Bounds on the spread of a π₁ hole in 3-chloropyrrole

3-Chloropyrrole, C₄H₄ClN, is the planar ring NH–CH–C(Cl)–CH–CH, numbered 1 to 5 in that order, with Cl6 on C3. The ring atoms lie on a circle in the yz plane, with z pointing from its centre to N1 and numbers increasing from +z towards +y, and outside bonds are radial. It has N1–C2 = 1.37, C2–C3 = 1.39, C3–C4 = 1.42, C4–C5 = 1.39, C5–N1 = 1.37, C3–Cl6 = 1.73, N–H = 1.01 and C–H = 1.09 Å. Ĥ is the Coulomb Hamiltonian of 8 π electrons (44 more are frozen) in 6 orbitals: π₁² π₂² π₃² π₄² of Hartree–Fock (RHF) in cc-pVDZ, and the 2 virtual π combinations closest to the STO-3G space. Its rounded integrals define a finite-basis problem, not the continuum one. Energies are in eV, with totals counted from E(RHF) = −667.744 Eh. The Fock levels are π₁ −15.96 (42% on N1), π₂ −13.16 (75% on Cl6), π₃ −9.43 (39% on C4), π₄ −8.22 (37% on C2), π₅ 7.44 (33% on C2) and π₆ 9.45 (38% on C4). Percentages are uncertified weights of orbitals on atoms and, below, of vectors in excitations i → a of the RHF determinant (only the largest are listed).

ψ is the lowest of 105 ¹A′ states (in Cs). An electron is suddenly removed from π₁. Bound the probability F(t) that the ion is left less than t above ψ, from k Lanczos steps on the normalized hole state. Their diagonal and off-diagonal elements a_k and b_k are fixed by its first 2k energy moments (ψ comes from an untimed, verified diagonalization). Bounds are rounded outwards. Widths are taken from the printed bounds; other table entries, intermediate steps and diagnostics use unrounded values.

The π₁ spin orbital has occupation 0.9917, and its hole spreads over 210 ²A″ states with mean a₁ = 16.092, against Koopmans' 15.96. The variance, b₁² = 3.662², is 16% π₁ π₃ → π₅, 15% π₂ π₃ → π₅ and 15% π₃² → π₅. By Cantelli, F(12) ≤ 3.662²/(3.662² + 4.092²) ≈ 0.445 and F(24) ≥ 7.908²/(3.662² + 7.908²) ≈ 0.823.

With a₂ = 23.620 and b₂ = 7.607, the orthonormal polynomials at t = 18 are p₁ = 1.908/3.662 = 0.5210 and p₂ = (−5.620×0.5210 − 3.662)/7.607 = −0.8663. So a line at 18 can hold at most 1/(1 + 0.5210² + 0.8663²) ≈ 0.495. It does so when the Lanczos matrix is extended to 3×3 with the diagonal element 18 − 7.607×0.5210/(−0.8663) ≈ 22.6, which gives the rounded weights 0.4735 at 13.1, 0.4945 at 18 and 0.0320 at 31.2. By the Chebyshev–Markov–Stieltjes inequalities, its weight below t, without and with that line, encloses the true one: F(18) is in [0.473, 0.969]. No gap is needed.

The chain goes on with (a, b) = (31.2, 10.7), (39.2, 12.9), …, and 32 steps take 2 ms. The table bounds F(t), and its last row the most that any cell of a fine partition of the energy axis can hold:
t | k = 1 | k = 2 | k = 4 | k = 8 | k = 16 | k = 32
12 | [0, 0.445] | [0, 0.267] | [0, 0.105] | [0, 0.059] | [0.001, 0.016] | [0.001, 0.002]
14 | [0, 0.755] | [0, 0.723] | [0.004, 0.699] | [0.048, 0.651] | [0.180, 0.605] | [0.571, 0.573]
15 | [0, 0.919] | [0.002, 0.905] | [0.207, 0.774] | [0.360, 0.699] | [0.489, 0.637] | [0.572, 0.573]
16 | [0, 1] | [0.115, 0.943] | [0.393, 0.823] | [0.492, 0.745] | [0.552, 0.680] | [0.574, 0.634]
17 | [0.057, 1] | [0.311, 0.958] | [0.494, 0.876] | [0.551, 0.812] | [0.582, 0.758] | [0.642, 0.687]
18 | [0.213, 1] | [0.473, 0.969] | [0.558, 0.929] | [0.592, 0.895] | [0.623, 0.856] | [0.671, 0.755]
20 | [0.532, 1] | [0.663, 0.985] | [0.680, 0.979] | [0.744, 0.962] | [0.798, 0.943] | [0.850, 0.907]
24 | [0.823, 1] | [0.827, 1] | [0.898, 0.992] | [0.922, 0.986] | [0.939, 0.980] | [0.948, 0.972]
any one line | ≤ 1 | ≤ 0.91 | ≤ 0.71 | ≤ 0.62 | ≤ 0.55 | ≤ 0.53

Diagonalization (uncertified) finds the main lines 0.049 at 12.57 (80% π₂ hole), 0.52 at 13.74 (50% π₁ hole), 0.053 at 18.24 (36% π₃ π₄ → π₆) and 0.11 at 18.37 (46% π₃ π₄ → π₆). The widest interval left, at t = 18, is 0.24 eV from the line at 18.24. By k = 32, at least 47% of the π₁ hole is provably outside its strongest line.

For each hole, the same bounds on F at a window's two ends bound the weight in it:
hole | occupation | a₁ | b₁ | k | heaviest Ritz line | window | weight in it
π₁ | 0.992 | 16.09 | 3.66 | 32 | 0.522 at 13.74 | 12 to 16 | [0.573, 0.632]
π₂ | 0.998 | 13.21 | 2.60 | 32 | 0.843 at 12.57 | 11 to 15 | [0.954, 0.955]
π₃ | 0.983 | 9.80 | 3.27 | 32 | 0.937 at 9.05 | 7 to 11 | [0.939, 0.940]
π₄ | 0.970 | 8.82 | 2.78 | 32 | 0.946 at 8.21 | 6 to 10 | [0.948, 0.949]